Stark shift of methoxyacetylene at 10 kV/cm

Treat methoxyacetylene (SMILES C#COC) as a rigid rotor with principal axes a, b and c, ignoring nuclear spin. Its calculated dipole (B3LYP/def2-SVPD) is 1.51 D along the a axis and 1.23 D along the b axis. With no angular momentum about the field, a state is a function of the field's direction n = (x, y, z) in the frame (a, b, c). In GHz, with its rounded rotational constants, a coupling of 0.5034 per D·kV/cm and L = −i n×∇ on the unit sphere,

H = 40.5 L_x² + 4.99 L_y² + 4.58 L_z² − 7.6x − 6.19y.

Bound its lowest eigenvalue E, and how well 10 kV/cm orients the dipole. All claims are about this model, not about experiment.

Bounds, including derived ones and any figure marked "at least", are rounded outwards (lower ones down, upper ones up), and the field term's minimum is rounded down. Gaps and percentages come from the printed bounds.

The field term alone gives E ≥ −9.80185. To use the kinetic energy, take Barta's bound E ≥ min Hψ/ψ with ψ = exp(k·n). The linear part of this local energy is (9.57k_x − 7.6)x + (45.08k_y − 6.19)y, when k_z = 0, and the rest is −40.5(n×k)_x² − 4.99(n×k)_y² − 4.58(n×k)_z². Cancelling the linear part, with k ≈ (0.794, 0.137, 0), proves E ≥ −3.92. The better choice k = (0.57, 0.125, 0) has

Hψ/ψ ≈ −2.1451x − 0.555y − 0.0716x² + 0.6527xy − 1.488y² − 2.2541z².

Add 2.255(x² + y² + z² − 1), which is zero, and complete the squares:

2.183(x + 0.1495y − 0.4912)² + 0.7182(y − 0.1632)² + 0.0009365z² − 2.801.

Done in exact fractions, this gives E ≥ −2.801.

From above, k = (0.7, 0.13, 0) has |⟨n⟩| = coth 2|k| − 1/(2|k|) = 0.420791, with |k| = 0.711969, and energy (0.420791/0.711969)(4.785·0.7² + 22.54·0.13² − 7.6·0.7 − 6.19·0.13). Hence E ≤ −2.008.

For a convergent ladder, keep the spherical harmonics up to J, and within the rest replace the field term by its minimum, about −9.80185. That lowers H and leaves only shell J + 1 coupled; higher shells lie above 4.58(J + 2)(J + 3) − 9.80185. At J = 0 the coupled levels solve E = −7.6²/[3(−0.232 − E)] − 6.19²/[3(35.278 − E)], the rest of shell 1 lies at 35.688, and the bound is the least of all these.

J | lower | Ritz (upper) | gap/|E| | time
0 | −4.7 | 0 | 232% | 5 ms
1 | −2.06 | −1.94 | 5.9% | 6 ms
2 | −2.02405 | −2.02328 | 0.038% | 6 ms
3 | −2.0239472 | −2.0239454 | 8.9×10⁻⁵% | 7 ms
4 | −2.0239471 | −2.0239470 | 4.9×10⁻⁶% | 8 ms

So the exponentials miss E by 38% from below and 0.79% from above, and the ladder passes them at J = 1 and J = 2. Second-order perturbation theory, −(7.6²/9.57 + 6.19²/45.08)/3 = −2.295, is too low by at least 0.27. Harmonic libration about the field, with quanta 9.475 and 19.38, gives half their sum less 9.80185, or 4.626, too high by at least 6.6. Taken alone, the dipole along a gives [−1.7767, −1.7766] and the dipole along b gives [−0.28240, −0.28239]; their sum is too low by at least 0.035.

E is concave in the field, and its slope against the relative field is −√(7.6² + 6.19²)⟨cos⟩, for the angle between dipole and field. At 9.9 and 10.1 kV/cm it is at least −1.98774 and −2.0604, against at most −2.02394 midway. So (−1.98774 + 2.02394)/0.01 ≤ √(7.6² + 6.19²)⟨cos⟩ ≤ (−2.02394 + 2.0604)/0.01, and for methoxyacetylene ⟨cos⟩ lies in [0.3693, 0.3720]. The last Ritz state has ⟨n⟩ = (0.413, 0.08, 0), uncertified, for a dipole along (0.775, 0.632, 0). The next eigenvalue of this H, 9.57 above E without a field, lies in [10.34913, 10.34914] by the last row's matrices, which is 12.3730 to 12.3731 above it.

Gaps and ratios use the printed bounds unless stated. Intermediate decimals and uncertified values are each rounded from full precision, but the libration estimate uses the printed ones. The comparisons with E use the table's best bounds, which are tighter than the worked exponentials'.